Order of two Bloch levels at Γ in a tetragonal lattice with space group P4/n

A particle in the infinite continuum has H = −∇² + V, with

V = 0.8 C₁ − 0.5 C₂ + 0.4 C₃
C₁ = cos z
C₂ = sin x sin z + sin y sin z
C₃ = sin(2x − y) sin z − sin(x + 2y) sin z

The coordinates are the phases bᵢ·r of the cell's reciprocal basis, so ∇² = ∂x² + ∂y² + 1.5∂z², with energies in units of ħ²b₁²/2m. Reciprocal vectors G = (h, j, l) have integer entries, and |G|² = h² + j² + 1.5l².

At Bloch vector k = (0, 0, 0), sector A is odd under (x, y, z) → (y + π, −x, −z) and (x + π, y + π, −z). Sector B is even under (−y, x + π, −z), and odd under (x + π, y + π, −z). Bound their lowest levels, E_A and E_B, and Δ = E_B − E_A.

Bounds are rounded outwards (lower ones down, upper ones up), and each term in a sum's upper bound is rounded up. Percentages and bounds on Δ come from the printed numbers.

Term by term V ≥ −(0.8×1 + 0.5×2 + 0.4×2) = −2.6, and subdividing the cell proves V ≥ v = −1.39.

Sector A has symmetrized waves of kinetic energy 1, 1.5, 2.5, …, of which seven are needed.

function | kinetic energy t | mean square
f₁ = sin x + sin y | 1 | 1
f₂ = sin z | 1.5 | 1/2
f₃ = sin x cos z + sin y cos z | 2.5 | 1/2
f₄ = sin x sin y sin z | 3.5 | 1/8
f₅ = cos 2x sin z + cos 2y sin z | 5.5 | 1/2
f₆ = cos 2x cos 2y sin z | 9.5 | 1/8
f₇ = cos(3x − y) sin z − cos(x + 3y) sin z | 11.5 | 1/2

C₁f₁ = f₃
C₂f₁ = f₂ + 2 f₄ − (1/2) f₅
C₃f₁ = f₄ − (1/2) f₅ + f₆ − (1/2) f₇
Vf₁ = −0.5 f₂ + 0.8 f₃ − 0.6 f₄ + 0.05 f₅ + 0.4 f₆ − 0.2 f₇

So f₁ has energy θ = 1, and squared couplings (after normalization) w₂ = 0.5²/2 = 0.125, w₃ = 0.8²/2 = 0.32, w₄ = 0.6²/8 = 0.045, w₅ = 0.05²/2 = 0.00125, w₆ = 0.4²/8 = 0.02 and w₇ = 0.2²/2 = 0.02. W = V − v is nonnegative with mean 1.39 in f₁, so Cauchy–Schwarz gives W ≥ |Wf₁⟩⟨Wf₁|/⟨f₁, Wf₁⟩ (Aronszajn). This rank-one term lifts the lowest level of −∇² + v from −0.39 to at least E, for any E between that and the next level, 0.11, at which Σ w/(t + v − E) ≤ 1.39²/(E + 0.39) − 1.39. At E = 0.06 the left side is 0.125/0.05 + 0.32/1.05 + 0.045/2.05 + 0.00125/4.05 + 0.02/8.05 + 0.02/10.05 ≤ 2.500 + 0.305 + 0.022 + 0.001 + 0.003 + 0.002 = 2.833 and the right is at least 2.903, so E_A ≥ 0.06. V averages 0 in f₂, so f₁ + u f₂ has energy (1 − 0.5 u + 0.75 u²)/(1 + 0.5 u²), and u = 0.73 gives E_A ≤ 0.82.

Sector B starts at t = 1, 2.5, 3.5, …, of which six are needed.

function | t | mean square
g₁ = sin x − sin y | 1 | 1
g₂ = sin x cos z − sin y cos z | 2.5 | 1/2
g₃ = cos x cos y sin z | 3.5 | 1/8
g₄ = cos 2x sin z − cos 2y sin z | 5.5 | 1/2
g₅ = sin 2x sin 2y sin z | 9.5 | 1/8
g₆ = cos(3x − y) sin z + cos(x + 3y) sin z | 11.5 | 1/2

C₁g₁ = g₂
C₂g₁ = −(1/2) g₄
C₃g₁ = g₃ + (1/2) g₄ − g₅ − (1/2) g₆
Vg₁ = 0.8 g₂ + 0.4 g₃ + 0.45 g₄ − 0.4 g₅ − 0.2 g₆

Here θ = 1, and w₂ = 0.8²/2 = 0.32, w₃ = 0.4²/8 = 0.02, w₄ = 0.45²/2 = 0.10125, w₅ = 0.4²/8 = 0.02 and w₆ = 0.2²/2 = 0.02. Now W has mean 1.39, and E = 0.56 lies between −0.39 and 1.11. The sum is 0.32/0.55 + 0.02/1.55 + 0.10125/3.55 + 0.02/7.55 + 0.02/9.55 ≤ 0.582 + 0.013 + 0.029 + 0.003 + 0.003 = 0.630, against 1.39²/0.95 − 1.39 ≥ 0.643, so E_B ≥ 0.56. V averages 0 in g₂, so g₁ + u g₂ has energy (1 + 0.8 u + 1.25 u²)/(1 + 0.5 u²), and u = −0.47 gives E_B ≤ 0.82.

So far −0.26 ≤ Δ ≤ 0.76, which leaves the order open. Now let P project on a sector's n functions of least kinetic energy, listed above or not. Ritz's upper bound ignores the rest. Schur's lower bound keeps the couplings to them, but lowers V to −1.39 among them. Aronszajn's lowers W = V + 1.39 ≥ 0 to WP(PWP)⁻¹PW, and also bounds the second level, which Temple's inequality needs.

sector | n | Ritz (upper) | Schur | Aronszajn | Temple | (upper − best lower)/splitting | time
A | 1 | 1.00 | −0.06 | 0.06 | no bound | 711% | 4 ms
A | 3 | 0.674 | 0.628 | 0.631 | 0.514 | 33% | 4 ms
A | 7 | 0.659 | 0.640 | 0.641 | 0.555 | 14% | 5 ms
A | 16 | 0.6472 | 0.6446 | 0.6446 | 0.6208 | 2.0% | 6 ms
A | 39 | 0.6449315 | 0.6449238 | 0.6449239 | 0.6447783 | 0.0057% | 10 ms
A | 88 | 0.64492442 | 0.64492435 | 0.64492435 | 0.64492248 | 5.3×10⁻⁵% | 26 ms
B | 1 | 1.00 | 0.46 | 0.56 | 0.29 | 333% | 4 ms
B | 3 | 0.804 | 0.767 | 0.769 | 0.720 | 26% | 5 ms
B | 8 | 0.7843 | 0.7757 | 0.7759 | 0.7509 | 6.3% | 4 ms
B | 18 | 0.77747 | 0.77719 | 0.77720 | 0.77561 | 0.20% | 7 ms
B | 42 | 0.7772296 | 0.7772251 | 0.7772251 | 0.7771779 | 0.0034% | 11 ms
B | 94 | 0.77722538 | 0.77722536 | 0.77722536 | 0.77722525 | 1.5×10⁻⁵% | 28 ms

Hence 0.13230094 ≤ Δ ≤ 0.13230103, and A is lower. Among all the levels at this k (uncertified), E_A is band 2 and E_B is band 5.

First-order perturbation theory gives Δ = 0, missing the splitting. Second order gives 1 − 0.125/0.5 − 0.32/1.5 − 0.045/2.5 − 0.00125/4.5 − 0.02/8.5 − 0.02/10.5 ≈ 0.514 for A, which is provably too low, by about 99% of |Δ|. For B it gives 1 − 0.32/1.5 − 0.02/2.5 − 0.10125/4.5 − 0.02/8.5 − 0.02/10.5 ≈ 0.752, which is provably too low, by about 19% of |Δ|.

Against E_B ≈ 0.77723, at n = 8 the Ritz value, 0.78430, is 0.00707 too high and the Schur bound, 0.77574, is 0.00149 too low. The omitted part of the state has mean kinetic energy 9.1 and mean potential 0.006 (uncertified), where the bound assumes −1.39. Giving every omitted function the least of their kinetic energies, 7, makes the Schur bound 0.77152, which multiplies its error by 3.8. Using the floor −2.6 instead makes the Schur bound 0.77380, which multiplies its error by 2.3.